Ising model on the tetragonal lattice of chains, with J₁, J₂, J₃, J₃′, J₄ and h

The infinite tetragonal lattice of chains consists of the integer points (x, y, z), with metric R² = 3x² + 3y² + z². Each site has a spin σ = ±1, and H = Σ J σᵢσⱼ − Σ h σᵢ, counting each pair once, with couplings labelled by symmetry class.

class | R² | example | pairs per site
1 | 1 | (0,0,0) to (0,0,1) | 1
2 | 3 | (0,0,0) to (1,0,0) | 2
3 | 4 | (0,0,0) to (1,0,1), Δz = ±1 | 4
3′ | 4 | (0,0,0) to (0,0,2), Δz = ±2 | 1
4 | 6 | (0,0,0) to (1,1,0) | 2

Bound the ground-state energy per site, E₀, for (J₁, J₂, J₃, J₃′, J₄, h) = (12, 8, −9, 9, 11, 46), (6, 2, 1, 2, −2, 12), (6, 2, 1, 2, 1, 11), (−4, −4, 3, 4, 3, 17), (−5, 1, 2, −3, 2, 16) and (3, 1, 1, 1, 1, 22).

With spatial averages M = ⟨σ⟩ and C = ⟨σᵢσⱼ⟩, the energy per site is E = J₁C₁ + 2J₂C₂ + 4J₃C₃ + J₃′C₃′ + 2J₄C₄ − hM. An inequality that holds in every state of a small cluster can be averaged over all the cluster's symmetry images. That makes it a linear constraint on these moments in any configuration, periodic or not. Below, a, b, c, … are the values on a cluster's sites, in order, and brackets give the classes of their pairs. Each step adds a constraint that the last optimum violates, and minimizes E again. The steps were picked from a wider search, with the final certificate known.

For (12, 8, −9, 9, 11, 46), E = −46M + 12C₁ + 16C₂ − 36C₃ + 9C₃′ + 22C₄. Term by term, E ≥ −141 at the moments (M, C₁, C₂, C₃, C₃′, C₄) = (1, −1, −1, 1, −1, −1).
On the pair a (0,0,0), b (1,0,0) [in class 2], L₁ = ⟨(1−a)(1−b)⟩ = 1 − 2M + C₂ ≥ 0. It was −2 at the last optimum; now linear programming gives E ≥ −109 at (1, −1, 1, 1, −1, −1).
On (0,0,0), (0,0,2) [in class 3′], L₂ = ⟨(1−a)(1−b)⟩ = 1 − 2M + C₃′ ≥ 0. It was −2; now E ≥ −95 at (0, −1, −1, 1, −1, −1).
On the triangle a (1,0,0), b (0,1,0), c (0,0,1) [ac, bc in class 3; ab in 4], ⟨(a+b−c)²⟩ = 3 − 4C₃ + 2C₄ ≥ 1, as the sum is odd, so L₃ = 1 − 2C₃ + C₄ ≥ 0. It was −2; now E ≥ −59 at (0, −1, −1, 0, −1, −1).
On (0,0,0), (1,0,0), (0,1,0) [ab, ac in 2; bc in 4], (a+b+c)² ≥ 1 gives L₄ = 1 + 2C₂ + C₄ ≥ 0. It was −2; now E ≥ −57 at (1/2, −1, 0, 0, 0, −1).
On (0,0,0), (0,0,1) [in class 1], L₅ = ⟨(1−a)(1−b)⟩ = 1 − 2M + C₁ ≥ 0. It was −1; now E ≥ −51 at (0, −1, −1, 1, −1, 1).
On (0,0,0), (1,0,1), (0,0,2) [ab, bc in 3; ac in 3′], (a−b+c)² ≥ 1 gives L₆ = 1 − 2C₃ + C₃′ ≥ 0. It was −2; now E ≥ −47 at (1/3, −1/3, −1/3, 1/3, −1/3, −1/3).
On the square a (0,0,0), b (1,0,0), c (0,1,0), d (1,1,0) [ab, ac, bd, cd in 2; ad, bc in 4], ⟨(a+b+c+d−1)²⟩ = 5 − 8M + 8C₂ + 4C₄ ≥ 1, so L₇ = 1 − 2M + 2C₂ + C₄ ≥ 0. It was −2/3; now E ≥ −43 at (0, −1, 0, 0, −1, −1).
On a (0,0,−1), b (0,0,0), c (1,0,0), d (0,0,1) [ab, bd in 1; bc in 2; ac, cd in 3; ad in 3′], ⟨(a+b−c+d−1)²⟩ = 5 − 4M + 4C₁ − 2C₂ − 4C₃ + 2C₃′ ≥ 1, so L₈ = 2 − 2M + 2C₁ − C₂ − 2C₃ + C₃′ ≥ 0. It was −1; now E ≥ −41 at (1/2, 0, 0, 1/2, 0, 0).
The certificate is E + 41 = 3L₁ + 4L₂ + 13L₃ + 2L₅ + 9L₇ + 5L₈, in which no term is negative. From above, a search of periodic cells suggests σ = −1 only at (0,0,0), (0,1,1), with periods (1,1,2), (1,−1,2), (−1,1,2) (8-site cell). Per cell 4 of 8, 8 of 16, 8 of 32, 4 of 8 and 8 of 16 pairs are antiparallel, which matches the optimum, so E₀ = −41.
Relative to the ordering energy (a uniformly random configuration’s energy minus this one’s), 41, the gap went 244%, 166%, 132%, 44%, 39%, 24%, 15%, 4.9%, 0, and dropping one constraint reopens it to 20% (L₂), 63% (L₃), 4.9% (L₅), 15% (L₇) or 4.9% (L₈). Dropping just L₁ costs nothing. For general couplings the multipliers are (4J₂ + h − 2J₁ − 12J₃ − 2J₃′ − 12J₄)/4 on L₁, (4J₃ + 2J₃′ + 4J₄ + h − 2J₁ − 4J₂)/4 on L₂, (4J₄ + h − 2J₁ − 4J₂ − 4J₃ − 2J₃′)/4 on L₃, (4J₃ + 4J₄ + h − 4J₂ − 2J₃′)/2 on L₅, (2J₁ + 4J₂ + 4J₃ + 2J₃′ + 4J₄ − h)/4 on L₇ and (2J₁ + 4J₂ − 4J₃ + 2J₃′ − 4J₄ − h)/4 on L₈. Varying h alone, the proof holds for 42 ≤ h ≤ 66.

For (6, 2, 1, 2, −2, 12), E = −12M + 6C₁ + 4C₂ + 4C₃ + 2C₃′ − 4C₄. With L₁ to L₈, E ≥ −20 at (0, −1, −1, −1, −1, 1).
On the sites of L₆, (a+b+c)² ≥ 1 gives L₉ = 1 + 2C₃ + C₃′ ≥ 0. It was −2; now E ≥ −16 at (0, −1, −1, −1, 1, 1).
On (0,0,0), (1,0,0), (0,0,1) [ac in 1; ab in 2; bc in 3], (a+b+c)² ≥ 1 gives L₁₀ = 1 + C₁ + C₂ + C₃ ≥ 0. It was −2; now E ≥ −40/3 at (1/3, −1/3, −1/3, −1/3, −1/3, 1).
On the rectangle a (0,0,0), b (1,0,0), c (0,0,1), d (1,0,1) [ac, bd in 1; ab, cd in 2; ad, bc in 3], ⟨(a+b+c+d−1)²⟩ = 5 − 8M + 4C₁ + 4C₂ + 4C₃ ≥ 1, so L₁₁ = 1 − 2M + C₁ + C₂ + C₃ ≥ 0. It was −2/3; now E ≥ −34/3 at (0, −2/3, −1/3, 0, −1, 1).
On (0,0,0), (0,0,1), (0,0,2) [ab, bc in 1; ac in 3′], (a+b+c)² ≥ 1 gives L₁₂ = 1 + 2C₁ + C₃′ ≥ 0. It was −4/3; now E ≥ −32/3 at (1/3, −1/3, −1/3, 1/3, −1/3, 1).
The certificate is E + 32/3 = (4/3)L₂ + (2/3)L₅ + 4L₁₁ + (2/3)L₁₂ + 4(1 − C₄). Take σ = −1 only where 3x + 3y + 2z ≡ 0, 1 mod 6 (6-site cell). Per cell 4 of 6, 8 of 12, 8 of 24, 4 of 6 and 0 of 12 pairs are antiparallel, which matches the optimum, so E₀ = −32/3.
Relative to the ordering energy, 32/3, the gap went 88%, 50%, 25%, 6.3%, 0, and dropping one constraint reopens it to 13% (L₂), 3.1% (L₅), 25% (L₁₁) or 6.3% (L₁₂). The simpler choice of σ = −1 only where 2x + 2y + z ≡ 0 mod 4 (4-site cell) has moments (1/2, 0, 0, 0, 0, 1), so the certificate's nonzero term is L₁₂ = 1, and it lies (2/3)·1 = 2/3 above the lower bound.

For (6, 2, 1, 2, 1, 11), E = −11M + 6C₁ + 4C₂ + 4C₃ + 2C₃′ + 2C₄. With L₁ to L₁₂, E ≥ −25/3 at (1/3, −1/3, 1/3, −1/3, −1/3, −1).
On (0,0,0), (1,1,0) [in class 4], L₁₃ = ⟨(1−a)(1−b)⟩ = 1 − 2M + C₄ ≥ 0. It was −2/3; now E ≥ −29/4 at (1/4, −1/4, 0, −1/4, −1/2, −1/2).
On the sites of L₈, ⟨(a+b+c+d−1)²⟩ = 5 − 8M + 4C₁ + 2C₂ + 4C₃ + 2C₃′ ≥ 1, so L₁₄ = 2 − 4M + 2C₁ + C₂ + 2C₃ + C₃′ ≥ 0. It was −1/2; now E ≥ −7 at (0, −1/2, 0, −1/2, 0, −1).
On the tetrahedron a (0,0,0), b (1,1,0), c (1,0,1), d (0,1,1) [ac, ad, bc, bd in 3; ab, cd in 4], ⟨(a+b+c+d−1)²⟩ = 5 − 8M + 8C₃ + 4C₄ ≥ 1, so L₁₅ = 1 − 2M + 2C₃ + C₄ ≥ 0. It was −1; now E ≥ −27/4 at (1/4, −1/2, 0, 0, 0, −1/2).
The certificate is E + 27/4 = (9/8)L₅ + (19/16)L₇ + (7/8)L₁₁ + (5/4)L₁₂ + (3/4)L₁₄ + (13/16)L₁₅. Take σ = −1 only at (0,0,0), (1,0,0), (0,1,1), (1,0,2), (1,1,2), (0,0,3), with periods (2,0,0), (0,2,0), (1,1,4) (16-site cell). Per cell 12 of 16, 16 of 32, 32 of 64, 8 of 16 and 24 of 32 pairs are antiparallel, which matches the optimum, so E₀ = −27/4.
Relative to the ordering energy, 27/4, the gap went 23%, 7.4%, 3.7%, 0, and dropping one constraint reopens it to 3.7% (L₇), 3.7% (L₁₁), 19% (L₁₂), 3.7% (L₁₄) or 3.7% (L₁₅). Dropping just L₅ costs nothing. As C₁ = −1/2 + (1/4)L₅ − (1/8)L₇ + (3/4)L₁₁ + (1/2)L₁₂ − (1/2)L₁₄ + (1/8)L₁₅, any configuration within ε of E₀ has −1/2 − (2/3)ε ≤ C₁ ≤ −1/2 + (6/7)ε.

For (−4, −4, 3, 4, 3, 17), E = −17M − 4C₁ − 8C₂ + 12C₃ + 4C₃′ + 6C₄. With L₁ to L₁₅, E ≥ −22 at (0, 1, 1, 0, −1, −1).
On the sites of L₄, (b+c−a)² ≥ 1 gives L₁₆ = 1 − 2C₂ + C₄ ≥ 0. It was −2; now E ≥ −41/2 at (1/2, 1, 1, −1/2, 0, 1).
On (0,0,0), (1,0,1) [in class 3], L₁₇ = ⟨(1−a)(1−b)⟩ = 1 − 2M + C₃ ≥ 0. It was −1/2; now E ≥ −55/3 at (1/3, 1, 2/3, −1/3, −1/3, 1/3).
On the sites of L₁₂, (a−b+c)² ≥ 1 gives L₁₈ = 1 − 2C₁ + C₃′ ≥ 0. It was −4/3; now E ≥ −47/3 at (1/3, 1/3, 2/3, −1/3, −1/3, 1/3).
On the tetrahedron a (0,0,0), b (1,0,0), c (0,1,0), d (0,0,1) [ad in 1; ab, ac in 2; bd, cd in 3; bc in 4], ⟨(b+c+d−a−1)²⟩ = 5 − 4M − 2C₁ − 4C₂ + 4C₃ + 2C₄ ≥ 1, so L₁₉ = 2 − 2M − C₁ − 2C₂ + 2C₃ + C₄ ≥ 0. It was −2/3; now E ≥ −67/5 at (1/5, 1/5, 2/5, −1/5, −3/5, −1/5).
On the tetrahedron a (0,0,−1), b (1,0,0), c (0,1,0), d (0,0,1) [ab, ac, bd, cd in 3; ad in 3′; bc in 4], ⟨(a+b+c+d−1)²⟩ = 5 − 8M + 8C₃ + 2C₃′ + 2C₄ ≥ 1, so L₂₀ = 2 − 4M + 4C₃ + C₃′ + C₄ ≥ 0. It was −2/5; now E ≥ −13 at (1/3, 1/3, 1/3, 0, −1/3, −1/3).
The certificate is E + 13 = (5/2)L₂ + L₁₅ + L₁₆ + (1/2)L₁₈ + 3L₁₉ + L₂₀. Take σ = −1 only where 3y + z ≡ 0, 1 mod 6 (6-site cell). Per cell 2 of 6, 4 of 12, 12 of 24, 4 of 6 and 8 of 12 pairs are antiparallel, which matches the optimum, so E₀ = −13.
Relative to the ordering energy, 13, the gap went 69%, 58%, 41%, 21%, 3.1%, 0, and dropping one constraint reopens it to 9.5% (L₂), 7.7% (L₁₆), 7.7% (L₁₈), 12% (L₁₉) or 3.1% (L₂₀). Dropping just L₁₅ costs nothing. For general couplings the multipliers are (h − 4J₃)/2 on L₂, (4J₂ + 8J₄ + h − J₁ − 6J₃ − 2J₃′)/3 on L₁₅, (J₁ − J₂ + 2J₃′ + 4J₄ − h)/3 on L₁₆, (2J₂ + 2J₃′ + 4J₄ − 2J₁ − h)/6 on L₁₈, (h − J₁ − 2J₂ − 2J₃′ − 4J₄)/3 on L₁₉ and (J₁ − J₂ + 6J₃ + 2J₃′ − 2J₄ − h)/3 on L₂₀. Varying h alone, the proof holds for 14 ≤ h ≤ 20. Above 20 the structure is beaten by σ = −1 only where 2y + z ≡ 0 mod 4 (4-site cell), with moments (1/2, 0, 1/2, 0, 0, 0).

For (−5, 1, 2, −3, 2, 16), E = −16M − 5C₁ + 2C₂ + 8C₃ − 3C₃′ + 4C₄. With L₁ to L₂₀, E ≥ −16 at (1/2, 1, 0, 0, 1, 0).
The certificate is E + 16 = 2L₁ + L₁₃ + 3L₁₅ + 2L₁₇ + 5(1 − C₁) + 3(1 − C₃′). Take σ = −1 only at (0,0,0), with periods (0,0,1), (2,0,0), (0,2,0) (4-site cell). Per cell 0 of 4, 4 of 8, 8 of 16, 0 of 4 and 4 of 8 pairs are antiparallel, which matches the optimum, so E₀ = −16.
Relative to the ordering energy, 16, dropping one constraint reopens the gap to 3.1% (L₁₅). Dropping just L₁, L₁₃ or L₁₇ costs nothing. As C₄ = (1/2)L₁₃ + (1/2)L₁₅ − L₁₇, any configuration within ε of E₀ has −(1/2)ε ≤ C₄ ≤ (1/2)ε.

For (3, 1, 1, 1, 1, 22), E = −22M + 3C₁ + 2C₂ + 4C₃ + C₃′ + 2C₄. With L₁ to L₂₀, E ≥ −11 at (1/2, 0, 0, 0, 0, 0).
On a (0,0,−1), b (0,0,0), c (1,0,0), d (0,1,0), e (0,0,1) [ab, be in 1; bc, bd in 2; ac, ad, ce, de in 3; ae in 3′; cd in 4], ⟨(a+b+c+d+e−2)²⟩ = 9 − 20M + 4C₁ + 4C₂ + 8C₃ + 2C₃′ + 2C₄ ≥ 1, so L₂₁ = 4 − 10M + 2C₁ + 2C₂ + 4C₃ + C₃′ + C₄ ≥ 0. It was −1; now E ≥ −54/5 at (3/5, 1/5, 1/5, 1/5, 1/5, 1/5).
On a (0,0,0), b (1,0,0), c (0,1,0), d (1,1,0), e (0,0,1), f (1,0,1), g (0,1,1), k (1,1,1), l (0,0,2), add these lines, whose means follow the arrows:
  −l − 4k − 5(a + b + c + d + e + f + g) → −40M
  ae + bf + cg + dk + el → 5C₁
  ab + ac + bd + cd + ef + eg + fk + gk → 8C₂
  af + ag + be + bk + ce + ck + df + dg → 8C₃
  2al → 2C₃′
  ad + bc + fg → 3C₄
  bg + cf + de − ak − 2kl → 0, in a further class 5′, with R² = 7
Over 2⁹ states the least sum is −18, so L₂₂ = 18 − 40M + 5C₁ + 8C₂ + 8C₃ + 2C₃′ + 3C₄ ≥ 0. It was −4/5; now E ≥ −32/3 at (2/3, 1/3, 1/3, 1/3, 1/3, 1/3).
The certificate is E + 32/3 = (2/3)L₁ + (2/3)L₂ + (13/6)L₅ + (3/2)L₁₃ + (8/3)L₁₇ + (1/6)L₂₂. Take σ = −1 only where 2x + 3y − z ≡ 0 mod 6 (6-site cell). Per cell 2 of 6, 4 of 12, 8 of 24, 2 of 6 and 4 of 12 pairs are antiparallel, which matches the optimum, so E₀ = −32/3.
Relative to the ordering energy, 32/3, the gap went 3.1%, 1.3%, 0, and dropping one constraint reopens it to 3.1% (L₁), 3.1% (L₂), 6.3% (L₅), 6.3% (L₁₃), 5.0% (L₁₇) or 1.3% (L₂₂). The simpler choice of σ = +1 everywhere has moments (1, 1, 1, 1, 1, 1), so the certificate's nonzero term is L₂₂ = 4, and it lies (1/6)·4 = 2/3 above the lower bound.

The searches whose results were kept took 1 s.